Four estimates tested against bounds for the Ising model in a tilted field on an open chain of three sites

The bonds ⟨ij⟩ are 1–2, 2–3. With Pauli matrices, H = Σ J ZᵢZⱼ − Σ h Xᵢ − Σ b Zᵢ. On which side of the lowest eigenvalue E₀ do the usual estimates from three moments of a state φ fall?
  (a) J = −1; h = 2 on site 2 and 1 elsewhere; b = 1 on site 2 and 3 elsewhere; φ is spread over all configurations
  (b) J = −3; h = 4; b = 3; φ is built from a configuration of lowest energy
  (c) J = −1; h = 2; b = 2; φ is built from a configuration of lowest energy

Bounds are rounded outwards (lower ones down, upper ones up), while estimates and Ritz values are rounded to the nearest. Percentages come from the rounded numbers as printed.

(a) No off-diagonal element is positive, so by Perron–Frobenius some ground state is nonnegative and has every symmetry. Up to the site permutation (1 3), the amplitudes (with their weights) are ψ₁ on ↑↑↑ (1), ψ₂ on ↓↑↑ (2), ψ₃ on ↑↓↑ (1), ψ₄ on ↓↓↑ (2), ψ₅ on ↓↑↓ (1), ψ₆ on ↓↓↓ (1). The weight w counts the configurations that share an amplitude. H is symmetric for the squared norm Σ wψ², and ⟨H⟩ = Σ wψ(Hψ)/Σ wψ². On the amplitudes, H acts as
  (Hψ)₁ = −9ψ₁ − 2ψ₂ − 2ψ₃
  (Hψ)₂ = −ψ₁ − ψ₂ − 2ψ₄ − ψ₅
  (Hψ)₃ = −2ψ₁ − 3ψ₃ − 2ψ₄
  (Hψ)₄ = −2ψ₂ − ψ₃ + ψ₄ − ψ₆
  (Hψ)₅ = −2ψ₂ + 7ψ₅ − 2ψ₆
  (Hψ)₆ = −2ψ₄ − 2ψ₅ + 5ψ₆

φ = (1, 1, 1, 1, 1, 1) has Hφ = (−13, −5, −7, −3, 3, 1) and H²φ = (141, 21, 53, 13, 29, 5). Its means of H, H² and H³ are −32/8, 296/8, −2400/8, so its energy is η = −4, with variance σ² = 21 and third central moment κ = 16. In the span of φ and Hφ, the Ritz values are η + y ± √(y² + σ²) with y = κ/(2σ²), here −76/21 ± √(64/441 + 21) ≈ −8.217, 0.979, and φ's squared overlap with the lower state is p = [1 + y/√(y² + σ²)]/2 ≈ 0.541.

For any positive ψ, the lowest level is a weighted average of the entry-by-entry ratios Hψ/ψ, as the overlap of ψ with that nonnegative ground state shows. So the least ratio is a lower bound (Barta), while ⟨H⟩ is an upper bound. ψ = (55, 7, 17, 3, 1, 1) gives Hψ = (−543, −69, −167, −29, −9, −3), with ratios of about −9.87, −9.86, −9.82, −9.67, −9, −3. The least gives E₀ ≥ −543/55 ≥ −9.8728, and ⟨H⟩ = (−29865 − 966 − 2839 − 174 − 9 − 3)/(3025 + 98 + 289 + 18 + 1 + 1) = −4232/429 ≤ −9.8648.

Hence −9.8728 ≤ E₀ ≤ −9.8648, a gap of 0.93% of the trial energy's depth below the best unsymmetrized configuration (at −9). Numerically (uncertified) E₀ ≈ −9.86589, so the lower bound has 86% of the slack.

Set against that enclosure, the estimates from φ (with the Ritz values and p unrounded) are
  Weinstein, η − σ: −8.583, above E₀
  Temple, η − σ²/(β − η) with the upper Ritz value for β: −8.217, above E₀
  Davidson, which multiplies the lower Ritz value's gain on η by 2 − p: −10.151, below E₀
  connected moments, η − σ⁴/κ: −31.563, below E₀
Temple's formula has returned the lower Ritz value, an upper bound: it needs a β that is at most the second level. Weinstein's interval η ± σ always holds some level, but here not the lowest.

(b) Now
  (Hψ)₁ = −15ψ₁ − 8ψ₂ − 4ψ₃
  (Hψ)₂ = −4ψ₁ − 3ψ₂ − 4ψ₄ − 4ψ₅
  (Hψ)₃ = −4ψ₁ + 3ψ₃ − 8ψ₄
  (Hψ)₄ = −4ψ₂ − 4ψ₃ + 3ψ₄ − 4ψ₆
  (Hψ)₅ = −8ψ₂ + 9ψ₅ − 4ψ₆
  (Hψ)₆ = −8ψ₄ − 4ψ₅ + 3ψ₆

φ = (1, 0, 0, 0, 0, 0) has Hφ = (−15, −4, −4, 0, 0, 0) and H²φ = (273, 72, 48, 32, 32, 0). Its means of H, H² and H³ are −15, 273, −4863, so η = −15, with σ² = 48 and κ = 672. The Ritz values are −8 ± √(49 + 48) ≈ −17.849, 1.849, and p ≈ 0.855.

ψ = (47, 15, 11, 6, 5, 4) gives Hψ = (−869, −277, −203, −102, −91, −56), with ratios of about −18.49, −18.47, −18.45, −17, −18.2, −14. The least gives E₀ ≥ −869/47 ≥ −18.4894, and ⟨H⟩ = (−40843 − 8310 − 2233 − 1224 − 455 − 224)/(2209 + 450 + 121 + 72 + 25 + 16) ≤ −18.4199.

Hence −18.4894 ≤ E₀ ≤ −18.4199, a gap of 2.0% of the trial energy's depth below the best unsymmetrized configuration (at −15). Numerically E₀ ≈ −18.4311, so the lower bound has 84% of the slack.

Set against that enclosure, the estimates from φ (with the Ritz values and p unrounded) are
  Weinstein: −21.928, below E₀
  Temple: −17.849, above E₀
  Davidson: −18.261, above E₀
  connected moments: −18.429, undecided

(c) Now
  (Hψ)₁ = −8ψ₁ − 4ψ₂ − 2ψ₃
  (Hψ)₂ = −2ψ₁ − 2ψ₂ − 2ψ₄ − 2ψ₅
  (Hψ)₃ = −2ψ₁ − 4ψ₄
  (Hψ)₄ = −2ψ₂ − 2ψ₃ + 2ψ₄ − 2ψ₆
  (Hψ)₅ = −4ψ₂ + 4ψ₅ − 2ψ₆
  (Hψ)₆ = −4ψ₄ − 2ψ₅ + 4ψ₆

φ = (1, 0, 0, 0, 0, 0) has Hφ = (−8, −2, −2, 0, 0, 0) and H²φ = (76, 20, 16, 8, 8, 0). Its means of H, H² and H³ are −8, 76, −720, so η = −8, with σ² = 12 and κ = 80. The Ritz values are −14/3 ± √(100/9 + 12) ≈ −9.474, 0.141, and p ≈ 0.847.

ψ = (54, 17, 14, 6, 6, 3) gives Hψ = (−528, −166, −132, −56, −50, −24), with ratios of about −9.78, −9.76, −9.43, −9.33, −8.33, −8. The least gives E₀ ≥ −88/9 ≥ −9.7778, and ⟨H⟩ = (−28512 − 5644 − 1848 − 672 − 300 − 72)/(2916 + 578 + 196 + 72 + 36 + 9) ≤ −9.7315.

Hence −9.7778 ≤ E₀ ≤ −9.7315, a gap of 2.7% of the trial energy's depth below the best unsymmetrized configuration (at −8). Numerically E₀ ≈ −9.7354, so the lower bound has 92% of the slack.

Set against that enclosure, the estimates from φ (with the Ritz values and p unrounded) are
  Weinstein: −11.464, below E₀
  Temple: −9.474, above E₀
  Davidson: −9.700, above E₀
  connected moments: −9.800, below E₀